Rydberg blockade on an 8-site patch of the maple-leaf lattice, at detuning Δ = 2

8 atoms sit on a triangular grid of spacing 1 (dots are empty):
 1   .   .   2
   3   .   4
 5   6   7   8
A radius of 1.3 blockades 9 pairs: 1–3, 2–4, 3–5, 3–6, 4–7, 4–8, 5–6, 6–7, 7–8. No such pair may be doubly excited. In units of half the Rabi frequency, H = −Σ σˣᵢ − Δk on the allowed configurations, where k counts excited atoms and Δ = 2. Bound the lowest energy E₀.

Bounds, including those on Hψ/ψ, ⟨k⟩ and the cliques' levels, are rounded outwards (lower ones down, upper ones up). Widths come from the printed bounds.

Keeping the blockade only inside the cliques {1}, {2}, {3,5,6}, {4,7,8} enlarges the space, which can only lower the energy. Each clique is then a superatom whose drive grows as √size, with lowest level −(2 + √(4 + 4×3))/2 = −3 and −(2 + √(4 + 4×1))/2 > −2.415, so E₀ ≥ −2×3 − 2×2.415 = −10.83.

Off-diagonal elements are ≤ 0, so E₀ ≥ min Hψ/ψ for any ψ > 0 (Barta). The N(k) configurations with k excitations leave at most F(k) atoms free to be excited. Take ψ = 1.36ᵏ. Then Hψ/ψ (last column) is lowest for an excited set that leaves the most free:
k | N | such a set | its free atoms | F | −k/1.36 − 2k − 1.36F ≥
0 | 1 | {} | {1…8} | 8 | −10.88
1 | 8 | {1} | {2,4…8} | 6 | −10.9
2 | 19 | {1,2} | {5,6,7,8} | 4 | −10.92
3 | 14 | {1,2,5} | {7,8} | 2 | −10.93
4 | 3 | {1,2,5,7} | {} | 0 | −10.95
So this ψ gives E₀ ≥ −10.95. From above, ψ = 2.2ᵏ weights the rows by N×4.84ᵏ ≈ 1, 38.7, 445, 1587, 1646. The unrounded weights give ⟨k⟩ ≥ 3.301, so E₀ ≤ −(2 + 2/2.2)⟨k⟩ ≤ −9.60.

Now let ψ be any function of k. Barta gives E₀ ≥ −10.93 if every ratio r(k) = ψ(k+1)/ψ(k) has F(k)r(k) ≤ 10.93 − 2k − k/r(k−1). Rounding each down:
  r(0) = 10.93/8 → 1.366
  r(1) = (10.93 − 2 − 1/1.366)/6 → 1.366
  r(2) = (10.93 − 4 − 2/1.366)/4 → 1.366
  r(3) = (10.93 − 6 − 3/1.366)/2 → 1.366
and finally 10.93 − 8 − 4/1.366 ≈ 0.0017 ≥ 0. This is a tridiagonal eigenproblem with squared off-diagonals (k+1)F(k) = 8, 12, 12, 8. Rayleigh's upper bound replaces F(k) by its mean (k+1)N(k+1)/N(k), giving 8, 2²×19/8 ≈ 9.50, 3²×14/19 ≈ 6.63, 4²×3/14 ≈ 3.43.

Or each excited atom brings its own factor:
atoms | neighbours | factor | true occupation ≈
1, 2 | 1: {3} | 2.15 | 0.84
5, 8 | 5: {3,6} | 1.37 | 0.58
3, 4 | 3: {1,5,6} | 0.31 | 0.004
6, 7 | 6: {3,5,7} | 1.37 | 0.21
Of the 45 configurations, none is worse than the first of these three:
  {3,4} excited, none free: −4 − 2/0.31 ≥ −10.452
  {2,3} excited, {7,8} free: −4 − 1/2.15 − 1/0.31 − 2×1.37 ≥ −10.431
  {3} excited, {2,4,7,8} free: −2 − 1/0.31 − 2.15 − 0.31 − 2×1.37 ≥ −10.426
So E₀ ≥ −10.452, against −10.95 with one factor.

Barta's and Rayleigh's bounds, each optimized separately, with parameters counted after symmetry and widths relative to the 2.1481 that driving provably gains below −8:
  ψ(k), from the two tridiagonal eigenvalues (4 parameters): [−10.9283, −9.6447], 60%
  a factor per excited atom (4 parameters): [−10.3936, −10.1283], 12%
  × a function of k (7 parameters): [−10.3268, −10.1294], 9.2%
  × a factor per free atom (9 parameters): [−10.1899, −10.1467], 2.0%
  × pair factors at distance 2 in the blockade graph (11 parameters): [−10.1844, −10.1469], 1.7%
  eigenvector (all 45 configurations): [−10.1482, −10.1481]

Eigenvectors also give E₀ ≥ −9.343 at Δ = 1.75 and −10.9798 at 2.25. By concavity in Δ, the ground state's ⟨k⟩ lies between 4(10.1481 − 9.343) = 3.2204 and 4(10.9798 − 10.1481) = 3.3268. So a measurement finds one of the 3 maximum independent sets with probability ≥ ⟨k⟩ − 3 ≥ 0.2204 (numerically 0.45).